Combining N-representability conditions on a budget: the valence electrons of AsO at 2.45 Å

AsO, with its nuclei 2.45 Å apart along z. We keep 11 electrons in 8 atom-centred combinations of ROHF/def2-TZVP orbitals of the doublet, and freeze the other 30. They are 1 = sp(As→O), 2 = p(O→As), 3 = s(O), 4 = s(As), 5 = px(O), 6 = py(O), 7 = px(As), 8 = py(As).

H = Σ h_pq E_pq + ½ Σ (pq|rs)(E_pq E_rs − δ_qr E_ps), where E_pq = a_p†a_q + b_p†b_q, and a and b annihilate up and down electrons. Our bounds are for this finite model, defined by these rounded integrals, with h_pq = h_qp, (pq|rs) = (qp|rs) = (rs|pq) and all others zero. Repulsion integrals under 3 were replaced by their mean field. All energies are in millihartree.
h11 = −3337, h22 = −5304, h33 = −5850, h44 = −3309, h55 = −5151, h66 = −5147, h77 = −2931, h88 = −2924, h12 = −22, h13 = −143, h14 = −381, h23 = −236, h24 = 45, h34 = 48, h57 = −12, h68 = 16
(11|11) = 433, (11|22) = 276, (11|33) = 256, (11|44) = 383, (11|55) = 255, (11|66) = 256, (11|77) = 358, (11|88) = 355, (22|22) = 812, (22|33) = 766, (22|44) = 194, (22|55) = 709, (22|66) = 709, (22|77) = 205, (22|88) = 207, (33|33) = 795, (33|44) = 185, (33|55) = 750, (33|66) = 749, (33|77) = 195, (33|88) = 198, (44|44) = 472, (44|55) = 185, (44|66) = 185, (44|77) = 403, (44|88) = 393, (55|55) = 765, (55|66) = 689, (55|77) = 197, (55|88) = 198, (66|66) = 763, (66|77) = 196, (66|88) = 200, (77|77) = 402, (77|88) = 349, (88|88) = 387
(12|12) = 7, (13|13) = 3, (14|14) = 64, (17|17) = 26, (18|18) = 28, (23|23) = 150, (25|25) = 40, (26|26) = 40, (35|35) = 151, (36|36) = 151, (47|47) = 85, (48|48) = 79, (56|56) = 37, (78|78) = 23
(11|12) = 14, (11|13) = −9, (11|14) = 47, (11|23) = 40, (11|34) = −4, (22|12) = −19, (22|13) = 19, (22|14) = 44, (22|23) = 35, (22|24) = −15, (22|34) = −8, (22|68) = −5, (33|12) = −23, (33|13) = 20, (33|14) = 39, (33|23) = −10, (33|24) = −15, (33|34) = −7, (33|68) = −7, (44|13) = −14, (44|14) = −24, (44|23) = 22, (44|24) = 4, (44|57) = −5, (44|68) = −5, (55|12) = −18, (55|13) = 17, (55|14) = 39, (55|23) = 14, (55|24) = −13, (55|34) = −8, (55|68) = −6, (66|12) = −18, (66|13) = 17, (66|14) = 39, (66|23) = 14, (66|24) = −13, (66|34) = −8, (66|68) = −7, (77|12) = 4, (77|13) = −11, (77|14) = 13, (77|23) = 23, (77|57) = −3, (88|12) = 4, (88|13) = −10, (88|14) = 15, (88|23) = 24, (88|68) = −3
(12|14) = 7, (12|23) = 12, (13|23) = −9, (14|23) = 9, (14|24) = −3, (14|34) = −6, (14|57) = 3, (14|68) = 3, (15|17) = 3, (15|35) = 6, (15|47) = 4, (16|18) = 3, (16|36) = 6, (16|48) = 4, (17|25) = 3, (17|35) = 6, (17|47) = 16, (18|26) = 3, (18|36) = 7, (18|48) = 17, (23|34) = −4, (25|35) = 11, (26|36) = 12, (35|47) = 6, (36|38) = −3, (36|48) = 6, (45|47) = −3, (46|48) = −3

What is the best lower bound on the energy E of the lowest doublet that we can find, if the conditions that we add to P, Q and G may cost 3000 in all? The variational 2-RDM (two-electron reduced density matrix) lower bound, or bootstrap, is a semidefinite program. Its unknowns are the one- and two-body moments (expectation values), and it minimizes ⟨H⟩ under conditions that the true state meets. The moments that it finds, the minimizer, need not be those of any state. They can be taken real, and averaged over spin rotations and the changes of orbitals' signs that leave H unchanged. For an open shell, averaging over rotations makes the program smaller but the bound weaker. We start with the sum rules ⟨N⟩ = 11, ⟨E_pq N⟩ = 11⟨E_pq⟩ and ⟨S²⟩ = ¾, and with ⟨O†O⟩ ≥ 0 for every O that removes two electrons (the P condition), adds two (Q) or moves one (G).

For orbital 1, say, α1 = a1†a1, β1 = b1†b1, α1′ = 1 − α1, n1 = E11, m1 = 2 − n1, q1 = n1 − 1, S1 is its spin, and z1 and s1 project on zero and single occupation. A configuration lists the number of electrons in each orbital. The upper bound comes from a trial state, here the lowest doublet eigenvector, at −28260.659. Its main configurations, with their weights rounded down, are 11222111 64.9%, 02222111 21.0%, 21212111 3.3%, 11222210 3.1%, 20222111 1.4%, 20222210 1.1%. Numbers are computed in floating point unless they are called proved. Proved bounds are rounded outwards. Unproved energies and gains can be off by 1 in their last digit, as we round them so that they add up. Working uses the printed numbers, an expectation value given without working uses the unrounded moments, and a 0 may be a small number rounded.

P, Q and G give −28281.702, which leaves a gap of 21.043. We show a few of the moments, rounded, in units of 10⁻³. We mostly pick ones that differ a lot from the trial state's, or that a test below depends on.
moment | meaning | trial state | minimizer
m5 | holes in px(O) | 21 | 261
q6 | excess electrons in py(O) | 44 | 293
s1 | sp(As→O) singly occupied | 701 | 655
m5q6 | holes in px(O) times excess electrons in py(O) | 9 | 221
m5q7 | holes in px(O) times excess electrons in px(As) | 20 | 79
S1·S2 | spin correlation of sp(As→O) and p(O→As) | −446 | −471
E75 | an electron from px(O) to px(As) | 100 | 203
Against the trial state, the minimizer changes the terms of H that move no electrons by −8.78. Among the others, it saves most on moving an electron from px(O) to px(As) (−4.63), then an electron from s(As) to sp(As→O) (−2.51), then an electron from py(O) to py(As) (−2.03).

Erdahl's T1 condition is ⟨O†O + OO†⟩ ≥ 0 for any sum O of products of three annihilators. The three-body terms cancel. T2 is like T1, but for products of a creator followed by two annihilators. The negative eigenvalues of the whole T1 matrix, over spin orbitals, add up to −690 in those units, with most weight on products of the orbitals 688 (10%), 577 (9%), 127 (9%) and 128 (8%). Those of T2 add up to −2893, led by 1†12 (5%), 2†12 (4%), 1†17 (3%) and 1†18 (3%).

To find the numbered tests, we scan thousands of simple inequalities at the minimizer, and pick a few that it breaks, favouring short ones with a large estimated gain.

(1) W = S1·S2 − S1·S7 vanishes unless sp(As→O) has an unpaired electron. If only orbital 2 has one too, W ≥ −¾, and if only 7 has, W ≥ −¼. If both have, W is 0 in the quartet and ±½√3 in the doublets. So, rounding down, W ≥ −⅞ s1.
⟨⅞ s1 + S1·S2 − S1·S7⟩ = ⅞(655) + (−471) − 137 ≈ −35, which is impossible. The trial state gives 44. Mixing in 35/79 ≈ 44% of the trial state would repair it, so alone it can close at most that much of the gap.

(2) X = q6 + q8, the electrons in py(O) and py(As) less 2, takes integer values, so X² ≥ X.
⟨X⟩ = ⟨q6 + q8⟩ = 293 + (−17) = 276
⟨X²⟩ = ⟨2 − s6 − s8 + 2 q6q8⟩ = 2000 − 698 − 902 + 2(−123) = 154
⟨½X(X − 1)⟩ = ½(154) − ½(276) = −61, which is impossible. The trial state gives 1.8.

(3) X = q2 + q6 − m5, the electrons in p(O→As), px(O) and py(O) less 4, takes integer values, so X² ≥ X.
⟨X⟩ = ⟨q2 + q6 − m5⟩ = 264 + 293 − 261 = 296
⟨X²⟩ = ⟨2 + m5 − s2 + 2 z5 − s6 − 2 q2m5 + 2 q2q6 − 2 m5q6⟩ = 2000 + 261 − 690 + 2(1) − 698 − 2(113) + 2(23) − 2(221) = 253
⟨½X(X − 1)⟩ = ½(253) − ½(296) = −21.5, which is impossible. The trial state gives 22.7.

(4) X = m5 − q7, or 3 less the electrons in px(O) and px(As), takes integer values, so X² ≥ X.
⟨X⟩ = ⟨m5 − q7⟩ = 261 − (−16) = 277
⟨X²⟩ = ⟨1 + m5 + 2 z5 − s7 − 2 m5q7⟩ = 1000 + 261 + 2(1) − 942 − 2(79) = 163
⟨½X(X − 1)⟩ = ½(163) − ½(277) = −57, which is impossible. The trial state gives 0.4.

T2′ extends T2 by letting each of its two squares add its own single annihilators, on any of the same orbitals, to O. Braces limit O to some orbitals. Three sets in braces give the orbitals for each of O's three factors. Doublet or quartet limits O to that spin. We can ask that a few orbitals have a positive reduced density matrix, with only the electron numbers and spins that the other orbitals can complete. Its higher moments are new unknowns, shared with any other condition on those orbitals.
A condition's cost is its number of Lagrange multipliers: one for an equation or inequality, and r(r + 1)/2 for each spin block with r rows, which makes 6304 for P, Q and G. Its least eigenvalue is that of its matrix at the current minimizer, in the moments' units, with a row for each distinct product of operators. Its gain is the rise in the bound when we add it and solve again. A density matrix has a row for each allowed state. Higher moments are chosen to make the least eigenvalue as large as possible, even where kept conditions share them.
These are the candidates, each tried on its own. Some come from the tests. The others are of types drawn at random, with any orbitals picked from many choices for a large estimated gain, at this minimizer or at the one with another candidate added.
condition | cost | least eigenvalue | gain
(a) (2) alone | 1 | – | 0.587
(b) (1) alone | 1 | – | 0.301
(c) quartet T2 on {1,2,4,8} | 300 | −17 | 0.377
(d) T2 on {1,2}†{6,8}{5,7,8} | 308 | −34 | 0.965
(e) quartet T2 on {1,2,4,8}†{1,4,6,8}{2,4,6,8} | 820 | −29 | 0.764
(f) density matrix of {1,2,5,6} | 847 | −0.43 | 7.663
(g) density matrix of {1,2,7,8} | 847 | −0.83 | 3.142
(h) T2′ on {1,7}†{1,2}{1,2,4,5,7} | 1008 | −29 | 0.720

Do the gains add? We try some pairs.
conditions | cost | sum of their gains | gain together
(a) and (f) | 848 | 8.250 | 8.322
(a) and (g) | 848 | 3.729 | 3.739
(a) and (h) | 1009 | 1.307 | 1.367
(b) and (c) | 301 | 0.678 | 0.516
(b) and (d) | 309 | 1.266 | 1.314
(b) and (f) | 848 | 7.964 | 7.665
(b) and (h) | 1009 | 1.021 | 0.720
(c) and (d) | 608 | 1.342 | 1.564
(c) and (g) | 1147 | 3.519 | 3.426
(c) and (h) | 1308 | 1.097 | 0.956
(e) and (f) | 1667 | 8.427 | 8.081
(e) and (g) | 1667 | 3.906 | 3.547
Of these pairs, (e) and (g) overlap most, by 0.359. (c) and (d) help each other most, by 0.222.

These are all the combinations that fit the budget and leave no room for another candidate.
conditions | cost | sum of their gains | gain together
(a), (b), (c), (d), (e) and (f) | 2277 | 10.657 | 9.012
(a), (b), (c), (d), (e) and (g) | 2277 | 6.136 | 4.425
(a), (b), (c), (d), (e) and (h) | 2438 | 3.714 | 2.723
(a), (b), (c), (d), (f) and (g) | 2304 | 13.035 | 9.458
(a), (b), (c), (d), (f) and (h) | 2465 | 10.613 | 9.017
(a), (b), (c), (d), (g) and (h) | 2465 | 6.092 | 4.343
(a), (b), (c), (e), (f) and (g) | 2816 | 12.834 | 9.345
(a), (b), (c), (e), (f) and (h) | 2977 | 10.412 | 8.894
(a), (b), (c), (e), (g) and (h) | 2977 | 5.891 | 4.170
(a), (b), (d), (e), (f) and (g) | 2824 | 13.422 | 9.574
(a), (b), (d), (e), (f) and (h) | 2985 | 11.000 | 9.105
(a), (b), (d), (e), (g) and (h) | 2985 | 6.479 | 4.425
(a), (b), (f), (g) and (h) | 2704 | 12.413 | 9.063
We keep (a), (b), (d), (e), (f) and (g). Adding up the separate gains would have made the same choice.

The gap is now 11.469. What is still wrong with the minimizer? The unit is now 10⁻⁴.
moment | meaning | trial state | minimizer
m5 | holes in px(O) | 209 | 2480
S5·S7 | spin correlation of px(O) and px(As) | 0 | −1114
E75 | an electron from px(O) to px(As) | 999 | 2097
E65E78 | electrons from px(O) to py(O) and from py(As) to px(As) | −213 | −1251
E75E68 | electrons from px(O) to px(As) and from py(As) to py(O) | 1218 | 2906
Against the trial state, the minimizer changes the terms of H that move no electrons by +7.51. Among the others, it saves most on moving an electron from px(O) to px(As) (−4.96), then an electron from py(O) to py(As) (−3.13), then an electron from s(As) to sp(As→O) (−2.95).

The negative eigenvalues of T1 add up to −3116, led by 677 (11%), 588 (11%), 577 (9%) and 578 (8%). Those of T2 add up to −13754, led by 6†68 (6%), 6†67 (4%), 8†67 (4%) and 6†88 (3%).

(5) This tests the amplitude for moving two electrons from px(O) and py(As) to py(O) and px(As) with the T1 operators u = a6a7b7, v = a5b7a8 and w = a5a7b8, writing (u,v) for ⟨u†v + vu†⟩.
(u,u) = ⟨α6α7β7 + α6′α7′β7′⟩ = ⟨1 − α6 − α7 − β7 + α6α7 + α6β7 + α7β7⟩ = 10000 − 6388 − 5027 − 5027 + 2254 + 4216 + 213 = 241
(v,v) = ⟨α5β7α8 + α5′β7′α8′⟩ = ⟨α5′ − α5′β7 − α5′α8 + β7α8⟩ = 1240 − 348 − 660 + 1758 = 1990
(w,w) = ⟨α5α7β8 + α5′α7′β8′⟩ = ⟨α5′ − α5′α7 − α5′β8 + α7β8⟩ = 1240 − 1090 − 615 + 1758 = 1293
(u,v) = ⟨−a6†a7†a8a5⟩ = 693
(u,w) = ⟨a6†b7†b8a5⟩ = 67
(v,w) = ⟨−a7†b8†b7a8⟩ = 1392
For O = 5u − 4v + 3w, (O,O) = 25(241) + 16(1990) + 9(1293) − 40(693) + 30(67) − 24(1392) = −9616, which is impossible. The trial state gives 3776.

(6) This tests the amplitude for moving two electrons from px(O) and py(As) to py(O) and px(As) with the T2 operators u = b8†a7b7, v = b6†b5a7 and w = b6†a5b7.
(u,u) = ⟨α7β7β8′ + α7′β7′β8⟩ = ⟨β8 + α7β7 − α7β8 − β7β8⟩ = 4920 + 213 − 1758 − 3150 = 225
(v,v) = ⟨β5β6′α7 + β5′β6α7′⟩ = ⟨α7 + β5′β6 − β5′α7 − β6α7⟩ = 5027 + 1153 − 348 − 4216 = 1616
(w,w) = ⟨α5β6′β7 + α5′β6β7′⟩ = ⟨β7 + α5′β6 − α5′β7 − β6β7⟩ = 5027 + 1179 − 348 − 2254 = 3604
(u,v) = ⟨−b6†b7†b8b5⟩ = 693
(u,w) = ⟨−a7†b6†b8a5⟩ = −760
(v,w) = ⟨−a5†b7†b5a7⟩ = −743
For O = 7u − 2v + w, (O,O) = 49(225) + 4(1616) + 3604 − 28(693) + 14(−760) − 4(−743) = −5979, which is impossible. The trial state gives 3608.

Leaving out each addition in turn would lose 0.622, 0.000, 0.229, 0.328, 5.149 and 0.562. So (1) could now be dropped. For comparison, P, Q and G would leave 15.992 with all of T1 at a cost of 15792, or 6.745 with all of T2′ at a cost of 164856.

For the member of the multiplet with Sz = S, which S₊ annihilates, instead of the average over rotations, P, Q and G alone would cost 18200 and leave an energy gap of 16.254.

For the conditions that we kept, the Lagrange multipliers write H as a constant plus terms with nonnegative expectation values (a sum-of-squares certificate, too long to print). Rounding them and the trial state, checking in exact arithmetic and rounding the result outwards proves −28272.129 ≤ E ≤ −28260.659.
Evaluating the certificate in the trial state shows where the remaining gap is, rounded so as to add up: 0.245 in P, 2.725 in Q, 5.889 in G, 0.031 in (2), 0.445 in T2 on {1,2}†{6,8}{5,7,8}, 0.226 in quartet T2 on {1,2,4,8}†{1,4,6,8}{2,4,6,8}, 1.559 in the density matrix of {1,2,5,6} and 0.349 in the density matrix of {1,2,7,8}. The other condition has under 0.001.